A sum of squares for an Anderson impurity model on an open chain of six sites

The operator cᵢσ removes an electron of spin σ, with nᵢσ = c†ᵢσcᵢσ and nᵢ = nᵢ↑ + nᵢ↓. Summing over both spins, over all sites and over the bonds 1–2, 2–3, 3–4, 4–5, 5–6, H = −Σ t(c†ᵢσcⱼσ + h.c.) + Σ U nᵢ↑nᵢ↓ + Σ ε nᵢ. There are N particles. Enclose the lowest eigenvalue E₀ for
  t = 3 on 3–4 and 1 elsewhere; U = 4 on site 1 and 0 elsewhere; ε = −3 on site 1 and 0 elsewhere; N = 5

Bounds are rounded outwards (lower ones down, upper ones up). Percentages come from the rounded numbers as printed.

The aim is to write the energy as a constant plus squares A†A, whose means cannot be negative. H is unchanged by complex conjugation and ↑ ↔ ↓. Average the ground state over the group that these generate, and write ≃ between operators that then have equal means. Then H ≃ −6n₁↑ − 4c†₁↑c₂↑ − 4c†₂↑c₃↑ − 12c†₃↑c₄↑ − 4c†₄↑c₅↑ − 4c†₅↑c₆↑ + 4n₁↑n₁↓. Take
  A₁ = 7c₂↑ − 6c₃↑ + 5c₅↑
    A₁†A₁ = 49n₂↑ + 36n₃↑ + 25n₅↑ − (42c†₂↑c₃↑ − 35c†₂↑c₅↑ + 30c†₃↑c₅↑ + h.c.) ≃ 49n₂↑ + 36n₃↑ + 25n₅↑ − 84c†₂↑c₃↑ + 70c†₂↑c₅↑ − 60c†₃↑c₅↑
  A₂ = c₂↑ − 6c₃↑ + 6c₄↑ − 2c₅↑
    A₂†A₂ = n₂↑ + 36n₃↑ + 36n₄↑ + 4n₅↑ − (6c†₂↑c₃↑ − 6c†₂↑c₄↑ + 2c†₂↑c₅↑ + 36c†₃↑c₄↑ − 12c†₃↑c₅↑ + 12c†₄↑c₅↑ + h.c.) ≃ n₂↑ + 36n₃↑ + 36n₄↑ + 4n₅↑ − 12c†₂↑c₃↑ + 12c†₂↑c₄↑ − 4c†₂↑c₅↑ − 72c†₃↑c₄↑ + 24c†₃↑c₅↑ − 24c†₄↑c₅↑
  A₃ = 3c†₂↑ + 9c†₃↑ + 8c†₄↑ + 3c†₅↑
    A₃†A₃ = 163 − 9n₂↑ − 81n₃↑ − 64n₄↑ − 9n₅↑ − (27c†₂↑c₃↑ + 24c†₂↑c₄↑ + 9c†₂↑c₅↑ + 72c†₃↑c₄↑ + 27c†₃↑c₅↑ + 24c†₄↑c₅↑ + h.c.) ≃ 163 − 9n₂↑ − 81n₃↑ − 64n₄↑ − 9n₅↑ − 54c†₂↑c₃↑ − 48c†₂↑c₄↑ − 18c†₂↑c₅↑ − 144c†₃↑c₄↑ − 54c†₃↑c₅↑ − 48c†₄↑c₅↑
  A₄ = 3n₁↑ + 2n₁↓ − 2n₂↑ − 6c†₁↑c₂↑ + n₁↑n₁↓
    A₄†A₄ = 9n₁↑ + 4n₁↓ + 40n₂↑ + 23n₁↑n₁↓ − 48n₁↑n₂↑ − 8n₁↓n₂↑ − 4n₁↑n₁↓n₂↑ − (18c†₁↑c₂↑ + 18n₁↓c†₁↑c₂↑ + h.c.) ≃ 13n₁↑ + 40n₂↑ − 36c†₁↑c₂↑ + 23n₁↑n₁↓ − 48n₁↑n₂↑ − 8n₁↑n₂↓ − 36n₁↑c†₁↓c₂↓ − 4n₁↑n₁↓n₂↑
  A₅ = 8n₅↑ − 9c†₅↑c₆↑ (a G condition, as squares of one-body operators are called)
    A₅†A₅ = 64n₅↑ + 81n₆↑ − 81n₅↑n₆↑ − (72c†₅↑c₆↑ + h.c.) ≃ 64n₅↑ + 81n₆↑ − 144c†₅↑c₆↑ − 81n₅↑n₆↑
  A₆ = 2c†₁↑c†₁↓ + c†₁↑c†₂↓ (a Q condition, as squares of pairs c†c† are called)
    A₆†A₆ = 5 − 5n₁↑ − 4n₁↓ − n₂↓ + 4n₁↑n₁↓ + n₁↑n₂↓ − (2c†₁↓c₂↓ − 2n₁↑c†₁↓c₂↓ + h.c.) ≃ 5 − 9n₁↑ − n₂↑ − 4c†₁↑c₂↑ + 4n₁↑n₁↓ + n₁↑n₂↓ + 4n₁↑c†₁↓c₂↓
  (Σn − 5) ≃ −5 + 2n₁↑ + 2n₂↑ + 2n₃↑ + 2n₄↑ + 2n₅↑ + 2n₆↑, whose mean is 0
Let W = A₁†A₁ + 8A₂†A₂ + 2A₃†A₃ + 4A₄†A₄ + 2A₅†A₅ + 36A₆†A₆ − 81(Σn − 5), and compare it with the energy term by term:
operator | coefficient in W | in 72H
c†₁↑c₂↑ | 4·(−36) + 36·(−4) = −288 | −288
c†₂↑c₃↑ | −84 + 8·(−12) + 2·(−54) = −288 | −288
c†₃↑c₄↑ | 8·(−72) + 2·(−144) = −864 | −864
c†₄↑c₅↑ | 8·(−24) + 2·(−48) = −288 | −288
c†₅↑c₆↑ | 2·(−144) = −288 | −288
n₁↑n₁↓ | 4·23 + 36·4 = 236 | 288
n₁↑ | 4·13 + 36·(−9) − 81·2 = −434 | −432
n₂↑ | 49 + 8 + 2·(−9) + 4·40 + 36·(−1) − 81·2 = 1 | 0
c†₂↑c₅↑ | 70 + 8·(−4) + 2·(−18) = 2 | 0
n₃↑ | 36 + 8·36 + 2·(−81) − 81·2 = 0 | 0
c†₃↑c₅↑ | −60 + 8·24 + 2·(−54) = 24 | 0
n₅↑ | 25 + 8·4 + 2·(−9) + 2·64 − 81·2 = 5 | 0
c†₂↑c₄↑ | 8·12 + 2·(−48) = 0 | 0
n₄↑ | 8·36 + 2·(−64) − 81·2 = −2 | 0
n₁↑n₂↑ | 4·(−48) = −192 | 0
n₁↑n₂↓ | 4·(−8) + 36 = 4 | 0
n₁↑c†₁↓c₂↓ | 4·(−36) + 36·4 = 0 | 0
n₁↑n₁↓n₂↑ | 4·(−4) = −16 | 0
n₆↑ | 2·81 − 81·2 = 0 | 0
n₅↑n₆↑ | 2·(−81) = −162 | 0
1 | 2·163 + 36·5 − 81·(−5) = 911 | 0
So 72H ≃ W − 911 + 2n₁↑ − n₂↑ + 2n₄↑ − 5n₅↑ − 2c†₂↑c₅↑ − 24c†₃↑c₅↑ + 52n₁↑n₁↓ + 192n₁↑n₂↑ − 4n₁↑n₂↓ + 162n₅↑n₆↑ + 16n₁↑n₁↓n₂↑. As ⟨W⟩ ≥ 0 and products of n's have means in [0, 1] and the other terms in [−½, ½], E₀ ≥ (−911 − 1 − 5 − 1 − 12 − 4)/72 = −467/36 ≥ −12.9723.

For an upper bound, take the product (unnormalized; a ket lists its sites' occupations 0, ↑, ↓ or 2, and its own creation operators stand in the order of those sites, ↑ before ↓):
  2|20⟩ + 2|↑↓⟩ − 2|↓↑⟩ + |02⟩ on sites 1 and 2, with ⟨c†₁↑c₂↑⟩ = ⟨c†₁↓c₂↓⟩ = 6/13, ⟨n₁↑n₁↓⟩ = 4/13, ⟨n₁↑⟩ = ⟨n₁↓⟩ = 8/13
  3|20↑0⟩ + 3|200↑⟩ + 3|↑↓↑0⟩ + 3|↑↓0↑⟩ − |↑020⟩ + |↑0↓↑⟩ − 3|↓↑↑0⟩ − 3|↓↑0↑⟩ + 3|02↑0⟩ + 3|020↑⟩ − |0↑20⟩ + |0↑↓↑⟩ on sites 3, 4, 5 and 6, with ⟨c†₃↑c₄↑⟩ = ⟨c†₅↑c₆↑⟩ = 1/2, ⟨c†₃↓c₄↓⟩ = 9/19, ⟨c†₄↑c₅↑⟩ = ⟨c†₅↓c₆↓⟩ = 0, ⟨c†₄↓c₅↓⟩ = 3/19
The blocks are created one after another. Between two of them, hopping has mean 0, and densities are independent. This gives −4·(6/13) − 8·(1/2) − 6·(9/19) − 2·(3/19) = −2224/247 from the hopping, 4·(4/13) = 16/13 from the interaction and −6·(8/13) = −48/13 from the site terms. So ⟨H⟩ = −2832/247 ≤ −11.4655.

Hence −12.9723 ≤ E₀ ≤ −11.4655, a gap of 17% of the energy that the trial state gains by hopping (9.004). Numerically (uncertified) E₀ ≈ −12.0334, so the lower bound has 62% of the slack.